Barta's rule for the spin-1/2 XXZ model on a graph of six sites and eight bonds

The bonds ⟨ij⟩ are 1–2, 2–3, 2–4, 2–5, 3–5, 3–6, 4–5, 4–6. H = Σ J [SᵢˣSⱼˣ + SᵢʸSⱼʸ + Δ SᵢᶻSⱼᶻ], in the sector whose total Sᶻ is N below its maximum. Does Barta's rule, that E₀ ≥ min Hψ/ψ for positive ψ, apply to the lowest level E₀ of the sector named? Enclose that level.
  (a) N = 3; J = 4; Δ = 2; even under the site swap (3 4) and odd under ↑ ↔ ↓
  (b) N = 3; J = 4; Δ = 1; even under the site swap (3 4) and odd under ↑ ↔ ↓

Bounds are rounded outwards (lower ones down, upper ones up). Percentages come from the rounded numbers as printed.

(a) The amplitudes (with their weights) are ψ₁ on ↓↓↓↑↑↑ (4), ψ₂ on ↓↓↑↑↓↑ (2), ψ₃ on ↓↓↑↑↑↓ (2), ψ₄ on ↓↑↓↓↑↑ (2), ψ₅ on ↓↑↓↑↓↑ (4), ψ₆ on ↓↑↓↑↑↓ (4), ψ₇ on ↓↑↑↑↓↓ (2). The weight w counts the configurations that share an amplitude, up to a sign. H is symmetric for the squared norm Σ wψ², and ⟨H⟩ = Σ wψ(Hψ)/Σ wψ². Now
  (Hψ)₁ = 2ψ₂ + 2ψ₃ + 2ψ₄ + 2ψ₅
  (Hψ)₂ = 4ψ₁ + 4ψ₅
  (Hψ)₃ = 4ψ₁ − 4ψ₃ + 4ψ₆ + 2ψ₇
  (Hψ)₄ = 4ψ₁ − 12ψ₄ + 4ψ₅ + 4ψ₆ − 2ψ₇
  (Hψ)₅ = 2ψ₁ + 2ψ₂ + 2ψ₄ − 4ψ₅ − 2ψ₆ + 2ψ₇
  (Hψ)₆ = 2ψ₃ + 2ψ₄ − 2ψ₅ + 2ψ₇
  (Hψ)₇ = 2ψ₃ − 2ψ₄ + 4ψ₅ + 4ψ₆ − 8ψ₇
The rule needs every off-diagonal element of H to be negative or zero. Around ψ₂ → ψ₁ → ψ₅ → ψ₂ the elements are 4, 2, 2. An odd number are positive, and changing the signs of amplitudes keeps the elements' product. So they cannot all be made negative, and the rule does not apply.

For an upper bound, ψ = (−1, 1, 0, 9, −3, −2, 5) has Hψ = (14, −16, −2, −142, 44, 34, −78) and ⟨H⟩ = (−56 − 32 − 2556 − 528 − 272 − 780)/(4 + 2 + 162 + 36 + 16 + 50) = −704/45 ≤ −15.6444. Yet (3, 1, 3, 1, 1, 2, 1) goes to (12, 16, 10, 10, 4, 8, 8), from which the rule would give the false E₀ ≥ 10/3.

Making every off-diagonal element negative can only lower E₀, as replacing ψ by |ψ| shows, and then the rule holds. That matrix maps (3, 2, 3, 11, 4, 3, 7) to (−40, −28, −50, −186, −68, −50, −112), so E₀ ≥ −17. Completing squares keeps the signs:
  ⟨ψ|H + 16|ψ⟩ = 2(ψ₁ + 4ψ₂ + ψ₅)² + (2/3)(2ψ₁ + 6ψ₃ + 2ψ₆ + ψ₇)² + 2(2ψ₁ + 2ψ₄ + 2ψ₅ + 2ψ₆ − ψ₇)² + (8/15)(−2ψ₁ − 3ψ₅ + 10ψ₆ + 2ψ₇)² + (2/35)(6ψ₁ + 19ψ₅ + 14ψ₇)² + (1/154)(−41ψ₁ + 44ψ₅)² + (797/22)ψ₁² ≥ 0,
so E₀ ≥ −16.

Hence −16 ≤ E₀ ≤ −15.6444, a gap of 9.8% of the trial energy's depth below the best unsymmetrized configuration (at −12). Numerically (uncertified) E₀ ≈ −15.6668, so the lower bound has 94% of the slack.

(b) Now
  (Hψ)₁ = 2ψ₂ + 2ψ₃ + 2ψ₄ + 2ψ₅
  (Hψ)₂ = 4ψ₁ + 4ψ₅
  (Hψ)₃ = 4ψ₁ − 2ψ₃ + 4ψ₆ + 2ψ₇
  (Hψ)₄ = 4ψ₁ − 6ψ₄ + 4ψ₅ + 4ψ₆ − 2ψ₇
  (Hψ)₅ = 2ψ₁ + 2ψ₂ + 2ψ₄ − 2ψ₅ − 2ψ₆ + 2ψ₇
  (Hψ)₆ = 2ψ₃ + 2ψ₄ − 2ψ₅ + 2ψ₇
  (Hψ)₇ = 2ψ₃ − 2ψ₄ + 4ψ₅ + 4ψ₆ − 4ψ₇
Around ψ₂ → ψ₁ → ψ₅ → ψ₂ the elements are 4, 2, 2, so again the rule does not apply.

For an upper bound, ψ = (−2, 3, 1, 12, −6, −5, 9) has Hψ = (20, −32, −12, −142, 66, 56, −102) and ⟨H⟩ = (−160 − 192 − 24 − 3408 − 1584 − 1120 − 1836)/(16 + 18 + 2 + 288 + 144 + 100 + 162) = −4162/365 ≤ −11.4027. Yet (2, 1, 2, 1, 1, 1, 1) goes to (10, 12, 10, 8, 6, 6, 6), from which the rule would give the false E₀ ≥ 5.

With its off-diagonal elements made negative, H maps (4, 4, 5, 11, 6, 5, 9) to (−52, −40, −64, −144, −78, −62, −112), so E₀ ≥ −144/11 ≥ −13.0910. Better,
  ⟨ψ|H + 12|ψ⟩ = (8/3)(ψ₁ + 3ψ₂ + ψ₅)² + (4/5)(2ψ₁ + 5ψ₃ + 2ψ₆ + ψ₇)² + (4/3)(2ψ₁ + 3ψ₄ + 2ψ₅ + 2ψ₆ − ψ₇)² + (2/9)(12ψ₅ − 5ψ₆ + 4ψ₇)² + (16/1305)(3ψ₁ + 38ψ₆ + 29ψ₇)² + (8/3857)(133ψ₁ − 36ψ₆)² + (1798/133)ψ₆² ≥ 0,
so E₀ ≥ −12.

Hence −12 ≤ E₀ ≤ −11.4027, a gap of 11% of the trial energy's depth below the best unsymmetrized configuration (at −6). Numerically E₀ ≈ −11.4186, so the lower bound has 97% of the slack.